A quantum dot of 16 unit cubes in two layers

Layer 1:
A B C
D E F
G H I

Layer 2:
J K ·
L M N
O P ·

Layers are stacked along z, with x to the right and y up the page. Bound the lowest eigenvalue λ of the continuum −∇² in the union of A to P, with ψ = 0 on its surface. How is the kinetic energy shared between the directions?

Bounds, including the ranges in percent, are rounded outwards (lower ones down, upper ones up). Gaps and those ranges come from the printed bounds.

Enlarging the dot lowers λ, so the enclosing 3×3×2 box gives λ ≥ π²(1/9 + 1/9 + 1/4) ≥ 4.660. The ball of the same volume 16, with a radius just under 1.5632, lies lower too (Faber–Krahn), so λ ≥ π²/1.5632² ≥ 4.038. Along a wall-to-wall chord of length ℓ, the kinetic energy is at least π²/ℓ² per unit probability. Summed over the axis-parallel chords through a point, 1/ℓ² is 1/9 + 1/9 + 1/4 = 17/36 in A, B, D, E, F, G, H, L and M; 1/9 + 1/4 + 1/4 = 11/18 in J, K, O and P; 1/9 + 1/9 + 1 = 11/9 in C and I; 1/9 + 1/4 + 1 = 49/36 in N. So λ ≥ 17π²/36 ≥ 4.660.

A plane section, which costs at least its own lowest level (certified separately), can replace two of the chords. Each cube then pays for its section and for the chord normal to it.

normal | sections and their lower bounds | a cheapest cube | λ ≥
x | ADGJLO, BEHKMP 3.56; CFIN 8.10 | A: 3.56 + π²/9 | 4.65
y | DEFLMN 3.56; ABCJK, GHIOP 4.69 | D: 3.56 + π²/9 | 4.65
z | ABCDEFGHI 2.19; JKLMNOP 3.26 | A: 2.19 + π²/4 | 4.65

The inscribed 2×3×2 box ABDEGHJKLMOP gives λ ≤ 11π²/18 ≤ 6.032. A better trial state mixes the normalized ground states of three boxes, each extended by zero: u₁ on ABDEGHJKLMOP (2×3×2, level 6.032), u₂ on ABCDEFGHI (3×3×1, level 12.07) and u₃ on DEFLMN (3×1×2, level 13.44). Where they overlap, (∫uᵢuⱼ, ∫∇uᵢ·∇uⱼ) is (0.486, 2.27) for u₁u₂; (0.580, 2.71) for u₁u₃; (0.429, 2.01) for u₂u₃. These are rounded to the safe side, and ψ = 10u₁ + u₂ + u₃ has ∫ψ² ≥ 124.178 and ∫|∇ψ|² ≤ 732.33, so λ ≤ 5.898.

Hersch's method gives each shared face its own number p, and adds p∫ψ² over that face to the energy on one side and −p∫ψ² on the other, which changes nothing in total. Each cube then separates into intervals with these Robin coefficients at their ends (∞ at walls), and λ is at least the lowest cube's level. The table gives each interval's two coefficients and its ground state, with rounded constants and coordinates measured within the cube, and adds up the exact levels, each rounded down.

cube | x ends: ground state | y | z | level ≥
A | (∞, −0.29): sin(1.36x) | (−0.6, ∞): sin(1.05(1−y)) | (∞, −0.04): sin(1.54z) | 1.85 + 1.10 + 2.38 = 5.33
B | (0.29, 1.89): sin(1.23(1−x) + 0.58) | (−0.72, ∞): sin(0.891(1−y)) | (∞, 0.3): sin(1.74z) | 1.50 + 0.79 + 3.03 = 5.32
C | (−1.89, ∞): sinh(1.79(1−x)) | (−1.41, ∞): sinh(1.16(1−y)) | (∞, ∞): sin(πz) | −3.20 − 1.34 + 9.86 = 5.32
D | (∞, −0.31): sin(1.34x) | (0.6, 0.6): cos(1.04y − 0.52) | (∞, −0.01): sin(1.56z) | 1.80 + 1.08 + 2.44 = 5.32
E | (0.31, 1.34): cos(1.13x − 0.27) | (0.72, 0.72): cos(1.13y − 0.57) | (∞, 0.15): sin(1.66z) | 1.28 + 1.28 + 2.75 = 5.31
F | (−1.34, ∞): sinh(1.05(1−x)) | (1.41, 1.41): cos(1.51y − 0.75) | (∞, 1.04): sin(2.04z) | −1.10 + 2.26 + 4.16 = 5.32
G | (∞, −0.29): sin(1.36x) | (∞, −0.6): sin(1.05y) | (∞, −0.04): sin(1.54z) | 1.85 + 1.10 + 2.38 = 5.33
H | (0.29, 1.89): sin(1.23(1−x) + 0.58) | (∞, −0.72): sin(0.891y) | (∞, 0.3): sin(1.74z) | 1.50 + 0.79 + 3.03 = 5.32
I | (−1.89, ∞): sinh(1.79(1−x)) | (∞, −1.41): sinh(1.16y) | (∞, ∞): sin(πz) | −3.20 − 1.34 + 9.86 = 5.32
J | (∞, −0.42): sin(1.25x) | (−0.55, ∞): sin(1.11(1−y)) | (0.04, ∞): sin(1.60(1−z)) | 1.55 + 1.23 + 2.54 = 5.32
K | (0.42, ∞): sin(1.80(1−x)) | (−0.91, ∞): sin(0.515(1−y)) | (−0.3, ∞): sin(1.35(1−z)) | 3.24 + 0.26 + 1.82 = 5.32
L | (∞, −0.29): sin(1.36x) | (0.55, 0.55): cos(1.00y − 0.50) | (0.01, ∞): sin(1.58(1−z)) | 1.85 + 1.00 + 2.48 = 5.33
M | (0.29, 2.16): sin(1.27(1−x) + 0.53) | (0.91, 0.91): cos(1.25y − 0.63) | (−0.15, ∞): sin(1.47(1−z)) | 1.60 + 1.57 + 2.15 = 5.32
N | (−2.16, ∞): sinh(2.10(1−x)) | (∞, ∞): sin(πy) | (−1.04, ∞): sinh(0.348(1−z)) | −4.40 + 9.86 − 0.13 = 5.33
O | (∞, −0.42): sin(1.25x) | (∞, −0.55): sin(1.11y) | (0.04, ∞): sin(1.60(1−z)) | 1.55 + 1.23 + 2.54 = 5.32
P | (0.42, ∞): sin(1.80(1−x)) | (∞, −0.91): sin(0.515y) | (−0.3, ∞): sin(1.35(1−z)) | 3.24 + 0.26 + 1.82 = 5.32

Hence λ ≥ 5.31, set by E, which beats the planes' 4.65. Subdividing tightens this. Each row below uses the optimal p on its grid for the lower bound, and Rayleigh–Ritz with piecewise triquadratic functions for the upper one. Graded parts grow as 1:3:5 from both ends.

parts per side | numbers p | functions | lower | upper | gap/upper | time
1 | 27 | 59 | 5.33 | 5.61 | 5.0% | 9 ms
2 equal | 300 | 719 | 5.38 | 5.55 | 3.1% | 40 ms
4 equal | 2736 | 6911 | 5.446 | 5.524 | 1.4% | 0.6 s
4 graded | 2736 | 6911 | 5.468 | 5.518 | 0.91% | 0.7 s
6 graded | 9612 | 24719 | 5.488 | 5.515 | 0.49% | 8.7 s

Let T be the ground state's kinetic energy along one axis. Multiplying that term by t is the same as dividing lengths along the axis by √t, and the new level is at most 5.515 + (t − 1)T.

axis | t | lower | upper | hence
x | 0.64 | 4.847 | 4.879 | T ≤ 1.86
x | 1.44 | 6.171 | 6.244 | T ≥ 1.49
y | 0.64 | 5.007 | 5.058 | T ≤ 1.42
y | 1.44 | 5.996 | 6.046 | T ≥ 1.09
z | 0.64 | 4.525 | 4.576 | T ≤ 2.75
z | 1.44 | 6.590 | 6.640 | T ≥ 2.44

With 5.488 ≤ λ ≤ 5.515, T is 27% to 34% of λ along x (the best trial state has 31.0%), 19% to 26% of λ along y (the best trial state has 22.3%) and 44% to 51% of λ along z (the best trial state has 46.7%).